Handy–Bessis bounds for the double well x¹⁰ − x⁸ − 0.5x²

A particle on the whole line has H = ½p² + V, with V = x¹⁰ − x⁸ − 0.5x² and ħ = m = 1. V has local minima of −0.517 at x ≈ ±0.962; a local maximum of 0 at x = 0. Bound the lowest level, E₀.

Bounds, including derived ones, are rounded outwards (lower ones down, upper ones up). Widths come from the printed numbers.

The lowest state has no node, so μₜ = ∫xᵗψ dx are the moments of a positive measure. For a test function h, (H − E)h = R with
  R = −0.5h″ + (x¹⁰ − x⁸ − 0.5x² − E)h.
At E = E₀, ∫Rψ dx = 0. Taking h = xᵗ for even t gives
  μₜ₊₁₀ − μₜ₊₈ − 0.5μₜ₊₂ − Eμₜ − 0.5t(t − 1)μₜ₋₂ = 0
With μ₀ = 1, in terms of E, μ₂, μ₄, μ₆ and μ₈,
  μ₁₀ = E + 0.5μ₂ + μ₈
  μ₁₂ = 1 + E + 0.5μ₂ + Eμ₂ + 0.5μ₄ + μ₈
  μ₁₄ = 1 + E + 6.5μ₂ + Eμ₂ + 0.5μ₄ + Eμ₄ + 0.5μ₆ + μ₈
  μ₁₆ = 1 + E + 6.5μ₂ + Eμ₂ + 15.5μ₄ + Eμ₄ + 0.5μ₆ + Eμ₆ + 1.5μ₈
  μ₁₈ = 1 + 1.5E + 6.75μ₂ + Eμ₂ + 15.5μ₄ + Eμ₄ + 28.5μ₆ + Eμ₆ + 2μ₈ + Eμ₈

Their Hankel matrix must be positive. For instance,
  μ₆μ₁₀ − μ₈² = Eμ₆ + 0.5μ₂μ₆ + μ₆μ₈ − μ₈² ≥ 0
  μ₈μ₁₂ − μ₁₀² = −E² − Eμ₂ + μ₈ − Eμ₈ − 0.25μ₂² − 0.5μ₂μ₈ + Eμ₂μ₈ + 0.5μ₄μ₈ ≥ 0
Where that fails, some h has R > 0, which the integral above forbids at E₀. At E = 0.3,
  h = x⁶ − 3x⁴ − 6x² + 19.1
  h″ = 30x⁴ − 36x² − 12
  R = x¹⁶ − 4x¹⁴ − 3x¹² + 25.1x¹⁰ − 19.6x⁸ + 1.2x⁶ − 11.1x⁴ + 10.25x² + 0.27
R is positive, with minimum 0.11 at x ≈ ±0.992. As h > 0 too, the local energy E + R/h exceeds E, and E₀ > 0.3 (Barta).
At E = 0.9,
  h = x⁶ − 20x⁴ + 130x² − 160
  h″ = 30x⁴ − 240x² + 260
  R = x¹⁶ − 21x¹⁴ + 150x¹² − 290x¹⁰ + 159.5x⁸ + 9.1x⁶ − 62x⁴ + 83x² + 14
R is positive, with minimum 8.6 at x ≈ ±1.20. Here h changes sign at x ≈ ±1.26. Kept only where h < 0, so that hR < 0, the test function is a trial state of energy below E, so E₀ < 0.9.
The table has the best bounds found as more moments are used, each with an exactly checked h. Diagonalization guides the search for E. The interval's width is relative to the first excitation energy, E₁ − E₀ ≈ 1.60.

moments up to | largest parity block | E₀ | width | seconds
x¹⁰ | 3 | ≥ −0.53 | — | 0.02
x¹² | 4 | ≥ −0.53 | — | 0.02
x¹⁴ | 4 | ≥ −0.26 | — | 0.02
x¹⁶ | 5 | [0.32, 0.76] | 0.28 | 0.02
x²⁰ | 6 | [0.38, 0.482] | 0.064 | 0.03
x²⁴ | 7 | [0.432, 0.461] | 0.018 | 0.04
x²⁸ | 8 | [0.4378, 0.4440] | 0.0039 | 0.05
x³² | 9 | [0.44177, 0.4430] | 7.7×10⁻⁴ | 0.07
x⁴⁰ | 11 | [0.442140, 0.442191] | 3.2×10⁻⁵ | 0.1

Any positive factor may multiply both the measure and the test function, which changes the recursion. With moments up to x²⁰, and factors scaled to the diagonalized state's size:

factor | E₀ | width
exp(−0.3x²) | [0.39, 0.51] | 0.075
exp(−x²) | [0.413, 0.55] | 0.086
exp(−2x²) | [0.31, 0.490] | 0.11
exp(−0.2x⁴) | [0.426, 0.493] | 0.042
exp(−0.6x⁴) | [0.408, 0.449] | 0.026
exp(−1.5x⁴) | [−55.88, 0.61] | 35

With the factor exp(−0.6x⁴),
  R = −0.5h″ + 2.4x³h′ + (x¹⁰ − x⁸ − 2.88x⁶ + 3.1x² − E)h
  μₜ₊₁₀ − μₜ₊₈ − 2.88μₜ₊₆ + 0.1(24t + 31)μₜ₊₂ − Eμₜ − 0.5t(t − 1)μₜ₋₂ = 0
At E = 0.4,
  h = x⁸ − 10x⁶ + 40x⁴ − 31.7x² + 78.3
  h′ = 8x⁷ − 60x⁵ + 160x³ − 63.4x
  h″ = 56x⁶ − 300x⁴ + 480x² − 63.4
  R = x¹⁸ − 11x¹⁶ + 47.12x¹⁴ − 42.9x¹² + 17.1x¹⁰ − 162.404x⁸ + 258.496x⁶ − 116.43x⁴ + 15.41x² + 0.38
R is positive, with minimum 0.18 at x ≈ ±0.574. Also h > 0, so E₀ > 0.4.
At E = 0.49,
  h = x⁸ + 40x⁶ − 146x⁴ + 136x² − 284
  h′ = 8x⁷ + 240x⁵ − 584x³ + 272x
  h″ = 56x⁶ + 1200x⁴ − 1752x² + 272
  R = x¹⁸ + 39x¹⁶ − 188.88x¹⁴ + 166.8x¹² + 22.78x¹⁰ + 591.83x⁸ − 1083.88x⁶ + 545.94x⁴ − 71.04x² + 3.16
R is positive, with minimum 0.43 at x ≈ ±0.292. Here h changes sign at x ≈ ±1.75, so E₀ < 0.49.

moments up to | E₀ with this factor | width | seconds
x¹⁰ | ≥ −3.04 | — | 0.02
x¹² | [−0.36, 1.13] | 0.93 | 0.03
x¹⁴ | [0.31, 1.13] | 0.51 | 0.02
x¹⁶ | [0.31, 0.491] | 0.11 | 0.03
x²⁰ | [0.408, 0.449] | 0.026 | 0.03
x²⁴ | [0.4410, 0.4454] | 0.0028 | 0.04
x²⁸ | [0.44166, 0.44241] | 4.7×10⁻⁴ | 0.05
x³² | [0.44208, 0.442191] | 6.9×10⁻⁵ | 0.06
x⁴⁰ | [0.4421527, 0.44215500] | 1.4×10⁻⁶ | 0.1

Let E* be the lowest level for odd states. With test functions x exp(−0.6x⁴) h,
  R = −0.5h″ + (2.4x³ − x⁻¹)h′ + (x¹⁰ − x⁸ − 2.88x⁶ + 5.5x² − E)h
  μₜ₊₁₀ − μₜ₊₈ − 2.88μₜ₊₆ + 0.1(24t + 55)μₜ₊₂ − Eμₜ − 0.5t(t + 1)μₜ₋₂ = 0
  μ₁₀ = E − 5.5μ₂ + 2.88μ₆ + μ₈
  μ₁₂ = 3 + E − 5.5μ₂ + Eμ₂ − 10.3μ₄ + 2.88μ₆ + 3.88μ₈
  μ₁₄ = (3750 + 4850E − 14175μ₂ + 1250Eμ₂ − 12875μ₄ + 1250Eμ₄ − 4907μ₆ + 8450μ₈)/1250
At E = 1.93,
  h = x⁸ − 10x⁶ + 30x⁴ − 32.4x² + 49
  h′ = 8x⁷ − 60x⁵ + 120x³ − 64.8x
  h″ = 56x⁶ − 300x⁴ + 360x² − 64.8
  R = x¹⁸ − 11x¹⁶ + 37.12x¹⁴ − 33.6x¹² + 19.7x¹⁰ − 156.618x⁸ + 295.18x⁶ − 181.62x⁴ + 32.032x² + 2.63
R is positive, with minimum 0.62 at x ≈ ±0.736. Also h > 0, so E* > 1.93.
At E = 2.1,
  h = x⁶ − 3.6x⁴ + 4.3x² − 6.6
  h′ = 6x⁵ − 14.4x³ + 8.6x
  h″ = 30x⁴ − 43.2x² + 8.6
  R = x¹⁶ − 4.6x¹⁴ + 5.02x¹² − 0.532x¹⁰ + 14.116x⁸ − 37.452x⁶ + 30.85x⁴ − 9.33x² + 0.96
R is positive, with minimum 0.026 at x ≈ ±0.502. Here h changes sign at x ≈ ±1.70, so E* < 2.1.
Moments up to x⁴⁰ put E* in [2.0395191, 2.0395241], and E* − E₀ in [1.5973641, 1.5973714].